Weighted clusters for the SU(4) Heisenberg model on the square-octagon lattice, J = (1, 0.5)

SU(4) spins, each with four colours, sit on the infinite square-octagon lattice (4.8²). Its 2D cell has four sites (A1 to A4), and A4(0,−1) is A4 shifted by (0,−1) cells. Each cell's six bonds form two symmetry classes:
class 1, J₁ = 1: A1–A2, A1–A3, A2–A4, A3–A4 (making squares)
class 2, J₂ = 0.5: A1–A4(0,−1), A2–A3(1,0) (making dimers)
H = Σ J Pᵢⱼ counts each bond once. Pᵢⱼ swaps two sites' colours. Bound the ground-state energy per site, e.

Bounds are rounded outwards (lower ones down, upper ones up), and a tiny safety margin can shift even round values. Gaps and percentages come from the printed numbers.

Let p₁, p₂ be the means of ⟨P⟩ over each class. Then e = p₁ + 0.25 p₂. The contents of Young diagrams with at most four rows show p₁ ≥ −1 on a bond and p₂ ≥ −1 on a bond. Multiplying by 1 and 0.25 and summing gives e ≥ −1.2500.

Any state bounds e from above. These repeat a unit along the given cell vectors, perhaps with commuting or disjoint gates on top, so that interval arithmetic can evaluate them on the infinite lattice.
optimized unit | repeated by | e ≤
four unentangled spins | (1,0) (0,1) | 10⁻⁶
one 8-site cluster | (1,0) (0,2) | −0.9436
two 8-site clusters joined by six 2-site gates | (1,0) (0,4) | −0.9436

For Anderson's cluster bound, spread one cell's total couplings, 4 for p₁ and 1 for p₂, over the matching terms in a cluster, to make an operator W. Averaged over its symmetry copies, ⟨W⟩ = 4e in the ground state, so e ≥ λ/4 for its lowest eigenvalue λ. The weights can be tuned, and other terms added with weights that cancel over equivalent places, since neither changes that average. These are five of 32 clusters tried with tuned weights, each the best trade-off of bound and simplicity in its size range, except IV, picked as a weaker contrast:
I, A1 with its three neighbours and one further site: A1, A4(0,−1), A2, A3, A4
II, A1 with its three neighbours and three further sites: A1, A4(0,−1), A2, A3, A4, A2(−1,0), A3(1,0)
III, a class-1 square with its four neighbours: A1, A2, A4, A3, A1(0,1), A2(−1,0), A3(1,0), A4(0,−1)
IV, an octagon: A1, A2, A3(1,0), A1(1,0), A4(1,−1), A3(1,−1), A2(0,−1), A4(0,−1)
V, A1 with its three neighbours and six further sites: A1, A4(0,−1), A2, A3, A4, A1(0,1), A2(−1,0), A3(1,0), A1(1,0), A1(−1,0)

The table has certified lower bounds on e, with the number of free weights in brackets. The gap is from a row's best bound to the best trial state's energy, relative to 1.2561, that state's depth below the infinite-temperature energy 0.3125.
cluster | sites | bonds by class | equal weights | tuned weights | added pair terms | added three-site terms | gap | seconds
I | 5 | 4+1 | −1.0426 | −1.0332 (1) | −1.0001 (2) | −1.0001 (4) | 4.5% | 0.1
II | 7 | 4+3 | −0.9813 | −0.9768 (2) | −0.9735 (6) | −0.9735 (17) | 2.4% | 0.5
III | 8 | 4+4 | −0.9735 | none free | none free | none free | 2.4% | 0.1
IV | 8 | 4+4 | −1.1451 | none free | none free | none free | 16% | 0.1
V | 10 | 6+4 | −0.9836 | −0.9710 (4) | −0.9710 (13) | not run | 2.2% | 3
On V, tuned weights close 32% of the gap from −0.9836 and added pair terms none. The 7 sites of II beat the 8 of IV by 0.1716.

Number the sites of III from 1 to 8. Equal weights put 1 for p₁ on 1–2, 1–4, 2–3, 3–4; 0.25 for p₂ on 1–8, 2–7, 3–5, 4–6. For the Young diagrams [2,2,2,2], [3,2,2,1], [3,3,1,1], [4,2,1,1], [5,1,1,1], W's lowest levels are −3.8938, −3.8834, −3.8821, −3.8586, −3.8271, and no other sector goes below the least of them. Interval Cholesky factorization proves W ≥ −3.8938, so e ≥ −0.9735.

The best lower bound is the table's entry for V with tuned weights, whose certificate isn't printed. So −0.9710 ≤ e ≤ −0.9436, which is 0.9436 to 0.9710 below the unentangled state's 0. Diagonalizing 8 sites with periods (1,1) (1,−1) gives an uncertified −0.9734, which the lower bound rules out for the infinite lattice.
uncertified mean | optimum of cluster V | best trial state | difference × coefficient in e
p₁ | −0.9616 | −0.9937 | −0.0321
p₂ | −0.0371 | 0.2001 | 0.0593
The last column adds up to 0.0272, which differs from cluster V's gap of 0.0274 owing to rounding.

Reusing cluster III, without added terms, at other values of J₂ gives these bounds, beside its uncertified means:
J₂ | e ≥ | p₁ | p₂
−0.1 | −1.0138 | −1.00 | 0.30
0.1 | −0.9889 | −1.00 | 0.20
0.3 | −0.9747 | −0.99 | 0.08
0.7 | −0.9915 | −0.88 | −0.31
0.9 | −1.0370 | −0.77 | −0.60
1.3 | −1.1925 | −0.62 | −0.89
Used as a trial state at another J₂, the original ground state has energy e + (0.5 p₂)(J₂ − 0.5), which can't be below that row's bound. Since e ≤ −0.9436, J₂ = 0.9 gives p₂ ≥ (−1.0370 + 0.9436)/0.2 ≥ −0.467 and J₂ = 0.1 gives p₂ ≤ (−0.9889 + 0.9436)/(−0.2) ≤ 0.227.